A particle in a polyomino of 14 squares with two partitions

· A B · ·
· C D E ·
F G H I ·
J K L M N

A to N are unit squares. Walls of zero thickness stand between A and B and between G and K. Bound the lowest eigenvalue λ of the continuum −∇² in the lettered region, with ψ = 0 on its walls. Is the five-point finite-difference eigenvalue a bound here?

Bounds are rounded outwards (lower ones down, upper ones up). Gaps and percentages come from the printed bounds.

Enlarging the region lowers λ, so the enclosing 5×4 box gives λ ≥ π²(1/25 + 1/16) ≥ 1.011. Rounding it into a disc of the same area 14 also lowers it (Faber–Krahn), so λ ≥ 2.4048²π/14 ≥ 1.297. Along a wall-to-wall chord of length ℓ, the kinetic energy is at least π²/ℓ² per unit probability. Summed over the axis-parallel chords through a point, 1/ℓ² is 1/25 + 1/16 = 41/400 in L; 1/16 + 1/16 = 1/8 in H; 1/25 + 1/9 = 34/225 in M; 1/16 + 1/9 = 25/144 in D, G and I; 1/9 + 1/9 = 2/9 in C and E; 1/25 + 1/4 = 29/100 in J; and no less in A, B, F, K and N. So λ ≥ 41π²/400 ≥ 1.011.

The inscribed 3×2 rectangle CDEGHI gives λ ≤ 13π²/36 ≤ 3.565. A better trial state mixes the normalized ground states of four rectangles, each extended by zero: u₁ on CDEGHI (3×2, level 3.565), u₂ on DEHILM (2×3, level 3.565), u₃ on BDHL (1×4, level 10.49) and u₄ on FGHI (4×1, level 10.49). Where they overlap, (∫uᵢuⱼ, ∫∇uᵢ·∇uⱼ) is (0.656, 1.44) for u₁u₂; (0.607, 1.05) for u₁u₃; (0.534, 1.65) for u₁u₄ and u₂u₃; (0.429, 0.737) for u₂u₄; (0.335, 0.415) for u₃u₄. These are rounded to the safe side, and ψ = 10u₁ + 10u₂ + u₃ + u₄ has ∫ψ² ≥ 375.95 and ∫|∇ψ|² ≤ 1124.55, so λ ≤ 2.992.

Hersch's method gives each shared edge its own number p, and adds p∫ψ² over that edge to the energy on one side and −p∫ψ² on the other, which changes nothing in total. Each square then separates into intervals with these Robin coefficients at their ends (∞ at walls), and λ is at least the lowest square's level. The table gives each interval's two coefficients and its ground state, with rounded constants and coordinates measured within the square, and adds up the exact levels, each rounded down.

square | x ends: ground state | y ends: ground state | level ≥
A | (∞, ∞): sin(πx) | (−2.7, ∞): sinh(2.67(1−y)) | 9.869 − 7.153 = 2.716
B | (∞, ∞): sin(πx) | (−2.7, ∞): sinh(2.67(1−y)) | 9.869 − 7.153 = 2.716
C | (∞, −0.5): sin(1.17x) | (−0.3, 2.7): sin(0.927(1−y) + 0.33) | 1.358 + 0.859 = 2.217
D | (0.5, 0.8): cos(1.08x − 0.44) | (−0.2, 2.7): sin(1.02(1−y) + 0.36) | 1.155 + 1.033 = 2.188
E | (−0.8, ∞): sin(0.759(1−x)) | (−0.4, ∞): sin(1.26(1−y)) | 0.576 + 1.598 = 2.174
F | (∞, −1.7): sinh(1.55x) | (1.7, ∞): sin(2.22(1−y)) | −2.418 + 4.944 = 2.526
G | (1.7, −1): sinh(0.905x + 0.59) | (∞, 0.3): sin(1.74y) | −0.819 + 3.032 = 2.213
H | (1, 0.5): cos(1.14x − 0.72) | (0.8, 0.2): cos(0.926y − 0.71) | 1.291 + 0.856 = 2.147
I | (−0.5, ∞): sin(1.17(1−x)) | (0.5, 0.4): cos(0.914y − 0.50) | 1.358 + 0.834 = 2.192
J | (∞, 1.4): sin(2.15x) | (∞, −1.7): sinh(1.55y) | 4.615 − 2.418 = 2.197
K | (−1.4, −2.7): cosh(2.77x − 0.56) | (∞, ∞): sin(πy) | −7.651 + 9.869 = 2.218
L | (2.7, 0.3): sin(1.33x + 0.46) | (∞, −0.8): sin(0.759y) | 1.777 + 0.576 = 2.353
M | (−0.3, 2.7): sin(0.927(1−x) + 0.33) | (∞, −0.5): sin(1.17y) | 0.859 + 1.358 = 2.217
N | (−2.7, ∞): sinh(2.67(1−x)) | (∞, ∞): sin(πy) | −7.153 + 9.869 = 2.716

Hence λ ≥ 2.147, set by H. Subdividing tightens this. Each row below uses the optimal p on its grid for the lower bound, and Rayleigh–Ritz with piecewise biquadratic functions for the upper one. Graded parts grow as 1:3:5:… from both ends.

parts per side | numbers p | functions | lower | upper | gap/upper | time
1 | 17 | 34 | 2.202 | 2.514 | 12% | 9 ms
2 equal | 90 | 180 | 2.270 | 2.466 | 7.9% | 20 ms
4 equal | 404 | 808 | 2.337 | 2.444 | 4.4% | 50 ms
8 equal | 1704 | 3408 | 2.377 | 2.433 | 2.3% | 0.2 s
8 graded | 1704 | 3408 | 2.400 | 2.425 | 1.0% | 0.2 s
16 graded | 6992 | 13984 | 2.4150 | 2.4225 | 0.31% | 1.0 s

The certificate's 2.147 closes 76% of the gap between Faber–Krahn's 1.297 and the upper bound 2.4225.

On a box, the five-point Laplacian always underestimates λ. On this region it gives, in floating point:

spacing | inner points | eigenvalue | verdict
1/2 | 34 | 2.6057 | too high
1/3 | 93 | 2.5615 | too high
1/4 | 180 | 2.5314 | too high
1/6 | 438 | 2.4971 | too high
1/8 | 808 | 2.4787 | too high
1/12 | 1884 | 2.4598 | too high
1/16 | 3408 | 2.4502 | too high
1/24 | 7800 | 2.4406 | too high

So it is not a lower bound here.